Three-index conditions on a few orbitals: HMgAlH, (3e, 6o)

The model geometry is planar Cs, with these bond lengths in Å: Mg–Al 2.75; Mg–H1 1.69; Al–H2 1.50. Angles: Al–Mg–H1 180°, H2–Al–Mg 138°. H is the Coulomb Hamiltonian of 3 electrons in the 6 natural orbitals of a ²A′ CASSCF/cc-pVDZ solution, with 12 inner orbitals (10 a′, 2 a″) kept full. This finite model is defined by its integrals in double precision, and its lower bounds say nothing about the continuum.

Orbitals (Cs labels; main atomic weights; outer means beyond the valence shells):
1 (a′): σ(Mg–Al); Al 3s 46%, Al 3p 28%
2 (a′): on Al; Al 3p 79%, Al 3s 10%
3 (a″): Al 3pπ
4 (a′): partly outer
5 (a′): σ*(Mg–Al); Mg 3s 35%, Mg 3p 16%, Al 3p 16%, non-valence 15%
6 (a″): outer

The determinant Φ with occupations |210000⟩ and unpaired spins up lies at −442.6245 hartree. E is H's lowest doublet eigenvalue, in millihartree (mEh) from there, and −E will be called the correlation energy. On which orbitals must T1 and T2′ be imposed to mend the DQG lower bound?

Energy bounds are rounded outwards (lower ones down, upper ones up). The gaps and percentages that follow come from the printed numbers, and are rounded up where marked ≤.

⟨H⟩ is linear in the one- and two-electron density matrices (the moments), so its minimum under conditions that every state obeys is a lower bound, here certified in interval arithmetic. The minimizing moments are called the optimum. With annihilators a, occupations n = a†a and their total N, ⟨B†B⟩ ≥ 0 for any linear combination B of monomials aa (D), a†a† (Q) or a†a (G). For aaa (T1) or a†aa (T2), the three-electron terms cancel in ⟨B†B + BB†⟩ ≥ 0. T2′ is ⟨B†B + CC†⟩ ≥ 0, where C is of type a†aa and B adds single annihilators to it. With S_z = S = 1/2, the sum rules are ⟨X(N↑ − 2)⟩ = ⟨X(N↓ − 1)⟩ = ⟨XS₊⟩ = 0 for X = 1 or a†a.

Full CI (36 ²A′ functions) gives a state Ψ with the leading weights |210000⟩ 0.949, |012000⟩ 0.018, |110100⟩ 0.014, |101001⟩ 0.0067, |010020⟩ 0.0056, |010200⟩ 0.0046 and occupations 1.920, 0.992, 0.043, 0.024, 0.014, 0.008. Ψ proves E ≤ −30.2302 and is numerically exact, so a lower bound's gap to that is its own slack. DQG gives E ≥ −30.3624 in 0.2 s, a gap of 0.1322 mEh, or 0.44% of the correlation energy.

Restricted to k orbitals, T1 and T2′ are matrices with one row for each operator, or C(2k,3) + 2k C(2k,2) + 2k rows. The DQG optimum, with (uncertified) occupations 1.919, 0.991, 0.043, 0.024, 0.014, 0.008, violates them by over 10⁻⁵ on 0 of the 15 pairs, 4 of the 20 triples and 15 of the 15 quadruples of orbitals. An eigenvalue is the least value of a condition's mean square over B with coefficients of norm 1. Each line below adds the conditions on one of the most violated sets to DQG, or on all sets of a size at once, as separate matrices.
orbitals | rows | lowest eigenvalue | E ≥ | DQG gap closed
{1,3,6} | 116 | −0.00021 | −30.3456 | 13%
{1,2,4} | 116 | −0.00015 | −30.3604 | 1.5%
{2,4,5} | 116 | −0.00007 | −30.3616 | 0.6%
{1,2,3,6} | 288 | −0.00071 | −30.2496 | 85%
{2,3,4,6} | 288 | −0.00031 | −30.3483 | 11%
{1,3,5,6} | 288 | −0.00028 | −30.3395 | 17%
{1,3,4,6} | 288 | −0.00027 | −30.3320 | 23%
all pairs | 480 | – | −30.3624 | 0%
all triples | 2320 | – | −30.3395 | 17%
all quadruples | 4320 | – | −30.2392 | 93%

Now grow the best of those quadruples, 1 [σ(Mg–Al)], 2 [on Al], 3 [Al 3pπ] and 6 [outer], by adding each time the orbital that exposes the lowest eigenvalue. The DQG optimum violates T2′ on the set. Take B₁ = a†₃↓a₂↑a₁↑ and B₂ = a†₃↓a₆↑a₃↑ (braces are anticommutators).
rounded mean of | Ψ | DQG
{B₁†, B₁} = n₁↑n₂↑(1−n₃↓) + (1−n₁↑)(1−n₂↑)n₃↓ = n₃↓ + n₁↑n₂↑ − n₁↑n₃↓ − n₂↑n₃↓ | 0.9511 | 0.9512
{B₂†, B₂} = n₃↑(1−n₃↓)n₆↑ + (1−n₃↑)n₃↓(1−n₆↑) | 0.0007 | 0.0005
{B₁†, B₂} = [(1−n₃↓) + n₃↓]a†₁↑a†₂↑a₆↑a₃↑ = a†₁↑a†₂↑a₆↑a₃↑ | −0.0264 | −0.0299
For B = B₁ + 22B₂, the last column gives ⟨B†B + BB†⟩ = 0.9512 + 484×0.0005 − 44×0.0299 = −0.1224, against 0.1283 in Ψ. With 288 rows on {1,2,3,6} (0.3 s), E ≥ −30.2496: 85% of the DQG gap is closed.

Adding orbital 4 or 5 would expose an eigenvalue of −0.00013 or −0.00036, so 5 [σ*(Mg–Al)] is next. The previous optimum violates T2′ on the enlarged set. Take B₁ = a†₃↓a₂↑a₁↑, B₂ = a†₁↓a₆↑a₅↑, B₃ = a†₅↓a₆↑a₂↑ and B₄ = a†₃↓a₆↑a₃↑, with {B₁†, B₂} = 0.
rounded mean of | Ψ | optimum
{B₁†, B₁} = n₁↑n₂↑(1−n₃↓) + (1−n₁↑)(1−n₂↑)n₃↓ = n₃↓ + n₁↑n₂↑ − n₁↑n₃↓ − n₂↑n₃↓ | 0.951084 | 0.951004
{B₂†, B₂} = (1−n₁↓)n₅↑n₆↑ + n₁↓(1−n₅↑)(1−n₆↑) | 0.950779 | 0.950692
{B₃†, B₃} = n₂↑(1−n₅↓)n₆↑ + (1−n₂↑)n₅↓(1−n₆↑) | 0.001581 | 0.001578
{B₄†, B₄} = n₃↑(1−n₃↓)n₆↑ + (1−n₃↑)n₃↓(1−n₆↑) | 0.000740 | 0.000781
{B₁†, B₃} = −[n₂↑ + (1−n₂↑)]a†₁↑a†₅↓a₆↑a₃↓ = −a†₁↑a†₅↓a₆↑a₃↓ | 0.000035 | 0.000041
{B₁†, B₄} = [(1−n₃↓) + n₃↓]a†₁↑a†₂↑a₆↑a₃↑ = a†₁↑a†₂↑a₆↑a₃↑ | −0.026352 | −0.026714
{B₂†, B₃} = [n₆↑ + (1−n₆↑)]a†₅↑a†₅↓a₂↑a₁↓ = a†₅↑a†₅↓a₂↑a₁↓ | 0.032501 | 0.032480
{B₂†, B₄} = −[n₆↑ + (1−n₆↑)]a†₃↓a†₅↑a₃↑a₁↓ = −a†₃↓a†₅↑a₃↑a₁↓ | 0.000109 | 0.000112
{B₃†, B₄} = −[n₆↑ + (1−n₆↑)]a†₂↑a†₃↓a₅↓a₃↑ = −a†₂↑a†₃↓a₅↓a₃↑ | −0.000013 | −0.000142
For B = 3B₁ − B₂ + 30B₃ + 99B₄, the last column gives ⟨B†B + BB†⟩ = 9×0.951004 + 0.950692 + 900×0.001578 + 9801×0.000781 + 180×0.000041 − 594×0.026714 − 60×0.032480 − 198×0.000112 − 5940×0.000142 = −0.090683, against 0.490525 in Ψ. With 580 rows on {1,2,3,5,6} (0.7 s), E ≥ −30.2359: 96% of the DQG gap is closed.

Orbital 4 [partly outer] comes last. The previous optimum violates T2′ on the enlarged set. Take B₁ = a†₁↓a₆↑a₃↑, B₂ = a†₃↓a₆↑a₄↑, B₃ = a†₆↓a₆↑a₂↑ and B₄ = a†₆↓a₄↑a₃↑.
rounded mean of | Ψ | optimum
{B₁†, B₁} = (1−n₁↓)n₃↑n₆↑ + n₁↓(1−n₃↑)(1−n₆↑) = n₁↓ − n₁↓n₃↑ − n₁↓n₆↑ + n₃↑n₆↑ | 0.950877 | 0.950831
{B₂†, B₂} = (1−n₃↓)n₄↑n₆↑ + n₃↓(1−n₄↑)(1−n₆↑) | 0.017847 | 0.017854
{B₃†, B₃} = n₂↑n₆↑(1−n₆↓) + (1−n₂↑)(1−n₆↑)n₆↓ | 0.001688 | 0.001688
{B₄†, B₄} = n₃↑n₄↑(1−n₆↓) + (1−n₃↑)(1−n₄↑)n₆↓ | 0.000466 | 0.000460
{B₁†, B₂} = [n₆↑ + (1−n₆↑)]a†₃↑a†₃↓a₄↑a₁↓ = a†₃↑a†₃↓a₄↑a₁↓ | 0.006280 | 0.006279
{B₁†, B₃} = [n₆↑ + (1−n₆↑)]a†₃↑a†₆↓a₂↑a₁↓ = a†₃↑a†₆↓a₂↑a₁↓ | 0.038946 | 0.038918
{B₁†, B₄} = [n₃↑ + (1−n₃↑)]a†₆↑a†₆↓a₄↑a₁↓ = a†₆↑a†₆↓a₄↑a₁↓ | 0.000956 | 0.000954
{B₂†, B₃} = −[n₆↑ + (1−n₆↑)]a†₄↑a†₆↓a₃↓a₂↑ = −a†₄↑a†₆↓a₃↓a₂↑ | 0.001150 | 0.001179
{B₂†, B₄} = [n₄↑ + (1−n₄↑)]a†₆↑a†₆↓a₃↓a₃↑ = a†₆↑a†₆↓a₃↓a₃↑ | 0.002760 | 0.002754
{B₃†, B₄} = [(1−n₆↓) + n₆↓]a†₂↑a†₆↑a₄↑a₃↑ = a†₂↑a†₆↑a₄↑a₃↑ | 0.000150 | 0.000108
For B = B₁ + 5B₂ − 22B₃ − 24B₄, the last column gives ⟨B†B + BB†⟩ = 0.950831 + 25×0.017854 + 484×0.001688 + 576×0.000460 + 10×0.006279 − 44×0.038918 − 48×0.000954 − 220×0.001179 − 240×0.002754 + 1056×0.000108 = −0.022553, against 0.028748 in Ψ. With 1,024 rows on {1,2,3,4,5,6} (1.6 s), E ≥ −30.2303: 99.9% of the DQG gap is closed, and 0.0001 mEh (≤ 0.00034% of the correlation energy) is left.

Leaving one orbital out loses part of the full gain, from DQG to T1 and T2′ on all orbitals:
orbital | occupation in Ψ | E ≥ | share of the full gain lost
1 [σ(Mg–Al)] | 1.920 | −30.3360 | 80%
2 [on Al] | 0.992 | −30.3120 | 62%
3 [Al 3pπ] | 0.043 | −30.3188 | 67%
4 [partly outer] | 0.024 | −30.2359 | 4.2%
5 [σ*(Mg–Al)] | 0.014 | −30.2357 | 4.1%
6 [outer] | 0.008 | −30.3336 | 78%

So 4 of the 6 orbitals, with 28% of the rows, bring 85% of what all 6 gain.